An interlayer exciton above a metal gate in a magnetic field

The carriers' planes are d = 2 apart, and the nearer is 15 from the gate, so v = 1/√(r² + 4) − 1/√(r² + 1024). In excitonic units the relative motion in the continuum plane has H = −½∇² + V, with V = −v + 0.005r² for equal masses and zero pseudomomentum in a field B = 0.2. Enclose E, the lowest level with angular momentum m = 1.

Bounds are rounded outwards (lower ones down, upper ones up), and coefficients so as to raise the parabola. Gaps and percentages come from the printed numbers.

On radial functions, with measure r dr, H = −½(d²/dr² + (1/r)d/dr) + 0.5/r² + V. Near 0, v ≈ 0.46875, and far out v ≈ 510/r³. Since V ≥ −1/r, the Coulomb level with no nodes, n = 3/2, gives E ≥ −1²/(2·1.5²) = −2/9. V is concave in r², so it lies below the parabola −0.3103 + 0.01262r² that touches at r = 3.5. Its frequency is ω = √0.02524, so E ≤ −0.3103 + 2ω ≤ 0.0075.

The positive function ψ = r (r + 7.9)^(13.43) exp(−1.735r) has
  Hψ/ψ = V − 1.5051125 + 0.0525/r + 25.85105/(r + 7.9) − 83.46745/(r + 7.9)².
Interval arithmetic shows that this exceeds −0.024 everywhere, so by Barta's theorem E does too.
Some values, each from the unrounded v:
r | r·v | V | parabola | Hψ/ψ
0.1 | 0.0468 | −0.468 | −0.310 | 0.479
0.3 | 0.139 | −0.463 | −0.309 | 0.118
0.8 | 0.346 | −0.430 | −0.302 | −6.55e-4
2 | 0.645 | −0.302 | −0.260 | −0.0216
3 | 0.739 | −0.201 | −0.197 | −0.0197
5 | 0.774 | −0.0298 | 0.00520 | −0.0221
8 | 0.728 | 0.229 | 0.497 | 0.0262
20 | 0.465 | 1.98 | 4.74 | 1.29

Temple's E ≥ ⟨H⟩ − variance/(ρ − ⟨H⟩) needs a floor ρ under all but one level of m = 1. Counting nodes in a staircase below V gives ρ = 0.224. The trial φ = r (1 + 0.77r)exp(−0.77r) has Hφ = r (1.1858 − 0.2282665r)exp(−0.77r) + Vφ, so ⟨H⟩ ≈ 0.1482 − 0.2369 + 0.0738 = −0.0149, the first term being kinetic, with variance 0.00305. Subtracting 0.00305/0.239 gives E ≥ −0.028.

Lehmann's and Ritz's bounds from r (1 + αr)exp(−αr), with a geometric sequence of α chosen afresh in each row. The moments (uncertified) are Ritz's, and the variance is that of the mixture with the highest Temple bound. Gaps are relative to the last ⟨v⟩.
functions | first α | ratio | ⟨r⟩ | ⟨v⟩ | variance | lower | upper | gap/⟨v⟩ | seconds, given the α
1 | 0.77 | – | 3.51 | 0.237 | 0.0030 | −0.028 | −0.014 | 0.059 | 0.01
2 | 0.88 | 1.3 | 3.47 | 0.236 | 5.5e-4 | −0.0209 | −0.0185 | 0.010 | 0.01
3 | 0.63 | 1.3 | 3.40 | 0.238 | 2.4e-4 | −0.02017 | −0.01954 | 0.0026 | 0.02
5 | 0.6 | 1.2 | 3.39 | 0.239 | 1.9e-5 | −0.019806 | −0.019754 | 2.2e-4 | 0.02
8 | 0.7 | 1.2 | 3.39 | 0.239 | 8.2e-7 | −0.0197656 | −0.0197637 | 7.9e-6 | 0.03
12 | 0.6 | 1.2 | 3.39 | 0.239 | 3.3e-8 | −0.01976421 | −0.01976408 | 5.4e-7 | 0.05

So −0.01976421 ≤ E ≤ −0.01976408. Half of the variance comes from r < 2.9 with one function, and from r < 12 with 12. Relative to ⟨v⟩, the earlier lower bounds fall short of the best upper one by 85% (Coulomb) and 1.8% (Barta).

Varying B:
B | parabola | lower | upper
0.07 | −0.0609 | −0.09129 | −0.09128
0.14 | −0.0283 | −0.05704 | −0.05703
0.2 | 0.0075 | −0.01977 | −0.01976
0.28 | 0.0618 | 0.03657 | 0.03660
0.56 | 0.2836 | 0.26395 | 0.26396